Weighted clusters for the spin-1/2 Heisenberg model on the J₁–J₂–J₃ simple cubic lattice, J = (1, 0.5, 0.3)

Spins 1/2 sit on the infinite J₁–J₂–J₃ simple cubic lattice. Its 3D cell has one site (A), and A(1,0,0) is A shifted by (1,0,0) cells. Each cell's 13 bonds form three symmetry classes:
class 1, J₁ = 1: A–A(1,0,0), A–A(0,1,0), A–A(0,0,1) (first neighbours, making a connected net)
class 2, J₂ = 0.5: A–A(1,1,0), A–A(1,−1,0), A–A(1,0,1), A–A(1,0,−1), A–A(0,1,1), A–A(0,1,−1) (second neighbours, making separate nets)
class 3, J₃ = 0.3: A–A(1,1,1), A–A(1,1,−1), A–A(1,−1,1), A–A(1,−1,−1) (third neighbours, making separate nets)
H = Σ J Sᵢ·Sⱼ counts each bond once, with ħ = 1. Bound the ground-state energy per site, e.

Bounds are rounded outwards (lower ones down, upper ones up), and a tiny safety margin can shift even round values. Gaps and percentages come from the printed numbers.

Let c₁, c₂, c₃ be the means of ⟨S·S⟩ over each class. Then e = 3c₁ + 3c₂ + 1.2 c₃. Adding angular momenta shows 8c₃ ≥ −5/2 on an eight-arm star and 9c₁ + 9c₂ + 3c₃ ≥ −9/4 on a 7-site simplex (A, A(1,0,0), A(0,−1,0), A(0,0,−1), A(1,−1,0), A(1,0,−1), A(0,−1,−1)). Multiplying by 0.025 and 1/3 and summing gives e ≥ −0.8125.

Any state bounds e from above. These repeat a unit along the given cell vectors, perhaps with commuting or disjoint gates on top, so that interval arithmetic can evaluate them on the infinite lattice.
optimized unit | repeated by | e ≤
two unentangled spins | (1,1,0) (1,0,1) (0,1,1) | −0.3 + 10⁻⁶
two spins with 26 commuting gates exp(−iθSᶻSᶻ), one a bond, in local axes | (1,1,0) (1,0,1) (0,1,1) | −0.4876
one 16-site cluster | (2,−1,2) (1,2,0) (1,−1,−2) | −0.4840
one 16-site cluster joined by four 4-site gates | (2,−2,0) (1,1,2) (1,1,−2) | −0.5115

For Anderson's cluster bound, spread one cell's total couplings, 3 for c₁, 3 for c₂ and 1.2 for c₃, over the matching terms in a cluster, to make an operator W. Averaged over its symmetry copies, ⟨W⟩ = e in the ground state, so e ≥ λ for its lowest eigenvalue λ. The weights can be tuned, and other terms added with weights that cancel over equivalent places, since neither changes that average. These are six of 50 clusters tried with tuned weights, each the best trade-off of bound and simplicity in its size range, except V, picked as a weaker contrast:
I, a 5-site simplex: A, A(1,0,0), A(0,0,−1), A(1,1,0), A(0,1,−1)
II, an 8-site simplex: A, A(1,0,0), A(0,−1,0), A(0,0,−1), A(1,−1,0), A(1,0,−1), A(0,−1,−1), A(1,−1,−1)
III, a 7-site simplex with four of its 56 neighbours: A, A(1,0,0), A(0,−1,0), A(0,0,−1), A(1,−1,0), A(1,0,−1), A(0,−1,−1), A(1,−1,−1), A(−1,0,0), A(−1,−1,0), A(−1,0,−1)
IV, a 7-site simplex with six of its 56 neighbours: A, A(1,0,0), A(0,−1,0), A(0,0,−1), A(1,−1,0), A(1,0,−1), A(0,−1,−1), A(1,−1,−1), A(−1,0,0), A(0,1,0), A(0,0,1), A(−1,−1,0), A(−1,0,−1)
V, a class-2 square with nine of its 59 neighbours: A, A(1,1,0), A(2,0,0), A(1,−1,0), A(1,0,0), A(0,0,1), A(0,0,−1), A(2,0,1), A(2,0,−1), A(1,1,1), A(1,1,−1), A(1,−1,1), A(1,−1,−1)
VI, a triangle with twelve of its 42 neighbours: A, A(1,0,0), A(0,0,−1), A(1,0,−1), A(−1,0,1), A(0,1,0), A(0,−1,0), A(1,1,−1), A(1,−1,−1), A(1,1,0), A(1,−1,0), A(0,1,−1), A(0,−1,−1), A(2,0,−1), A(1,0,−2)

The table has certified lower bounds on e, with the number of free weights in brackets. The gap is from a row's best bound to the best trial state's energy, relative to that energy's magnitude, 0.5115.
cluster | sites | bonds by class | equal weights | tuned weights | added pair terms | added four-site terms | gap | seconds
I | 5 | 4+4+2 | −1.2001 | −1.2001 (3) | none free | −1.2001 (4) | 135% | <0.1
II | 8 | 12+12+4 | −0.9001 | none free | none free | none free | 76% | 0.2
III | 11 | 17+19+7 | −0.8806 | −0.7187 (24) | −0.7186 (28) | not run | 40% | 1
IV | 13 | 19+26+11 | −0.8415 | −0.7030 (31) | −0.7004 (40) | not run | 37% | 5
V | 13 | 12+20+16 | −1.2781 | −0.8866 (3) | −0.8861 (5) | −0.8698 (31) | 70% | 3
VI | 15 | 22+30+14 | −0.8280 | −0.6746 (22) | −0.6663 (32) | not run | 30% | 23
On VI, tuned weights close 48% of the gap from −0.8280 and added pair terms 2.6%. The 11 sites of III beat the 13 of V by 0.1512.

Number the sites of V from 1 to 13. Each row's terms share its weight evenly.
for | terms | equal weight | mean in a ground state of that W | tuned weight
c₁ | 1–5, 2–5, 3–5, 4–5 | 1 | −0.065 | 1.887
c₁ | 1–6, 1–7, 2–10, 2–11, 3–8, 3–9, 4–12, 4–13 | 2 | −0.435 | 1.113
c₂ | 1–2, 1–4, 2–3, 3–4 | 0.6 | −0.155 | 0.779
c₂ | 5–6, 5–7, 5–8, 5–9, 5–10, 5–11, 5–12, 5–13 | 1.2 | −0.092 | 1.836
c₂ | 6–10, 6–12, 7–11, 7–13, 8–10, 8–12, 9–11, 9–13 | 1.2 | −0.276 | 0.385
c₃ | 1–10, 1–11, 1–12, 1–13, 2–6, 2–7, 2–8, 2–9, 3–10, 3–11, 3–12, 3–13, 4–6, 4–7, 4–8, 4–9 | 1.2 | 0.159 | 1.2
Equal weights let c₁ be −0.435 on 1–6 but −0.065 on the equivalent 1–5. Tuning gives these two terms the weights 0.14 and 0.47, and both means become −0.227 in a mixture of the tuned W's lowest states. For total Sᶻ = 1/2, 3/2, 5/2, 7/2, 9/2, W's lowest levels are −0.8867, −0.8865, −0.8865, −0.8862, −0.6699, and no other sector goes below the least of them. With these rounded weights, interval Cholesky factorization proves W ≥ −0.8868, so e ≥ −0.8868. The table's −0.8866 comes from a separate certificate, with the weights tuned to seven decimals.

That optimum still tells apart operators that the lattice makes equivalent. Added terms equalize the set below.
added terms | mean beforehand | weight
S·S on 1–3, 2–4 | 0.160 | −0.0606
S·S on 6–7, 8–9, 10–11, 12–13 | 0.179 | 0.0235
S·S on 6–8, 7–9, 10–12, 11–13 | 0.175 | 0.0371
The six earlier weights are now 1.8761, 1.1239, 0.7707, 1.8479, 0.3814, 1.2. With this rounding, W ≥ −0.8861, so e ≥ −0.8861, a gain of 0.0007.

The best lower bound is the table's entry for VI with added pair terms, whose certificate isn't printed. So −0.6663 ≤ e ≤ −0.5115, which is 0.2115 to 0.3663 below the unentangled state's −0.3.
uncertified mean | optimum of cluster VI | best trial state | difference × coefficient in e
c₁ | −0.1507 | −0.2701 | −0.3582
c₂ | 0.0067 | 0.1511 | 0.4332
c₃ | −0.1952 | −0.1288 | 0.0797
The last column adds up to 0.1547, which differs from cluster VI's gap of 0.1548 owing to rounding.

Retuning cluster IV, without added terms, at other values of J₂ gives these bounds, beside its uncertified means:
J₂ | e ≥ | c₁ | c₂ | c₃
−0.1 | −1.5075 | −0.32 | 0.25 | −0.34
0.1 | −1.2112 | −0.31 | 0.25 | −0.35
0.3 | −0.9212 | −0.31 | 0.23 | −0.36
0.7 | −0.8737 | 0.01 | −0.19 | −0.09
0.9 | −1.1042 | 0.01 | −0.19 | −0.06
1.3 | −1.5757 | 0.003 | −0.20 | −0.04
Used as a trial state at another J₂, the original ground state has energy e + (6c₂)(J₂ − 0.5), which can't be below that row's bound. Since e ≤ −0.5115, J₂ = 1.3 gives c₂ ≥ (−1.5757 + 0.5115)/4.8 ≥ −0.222.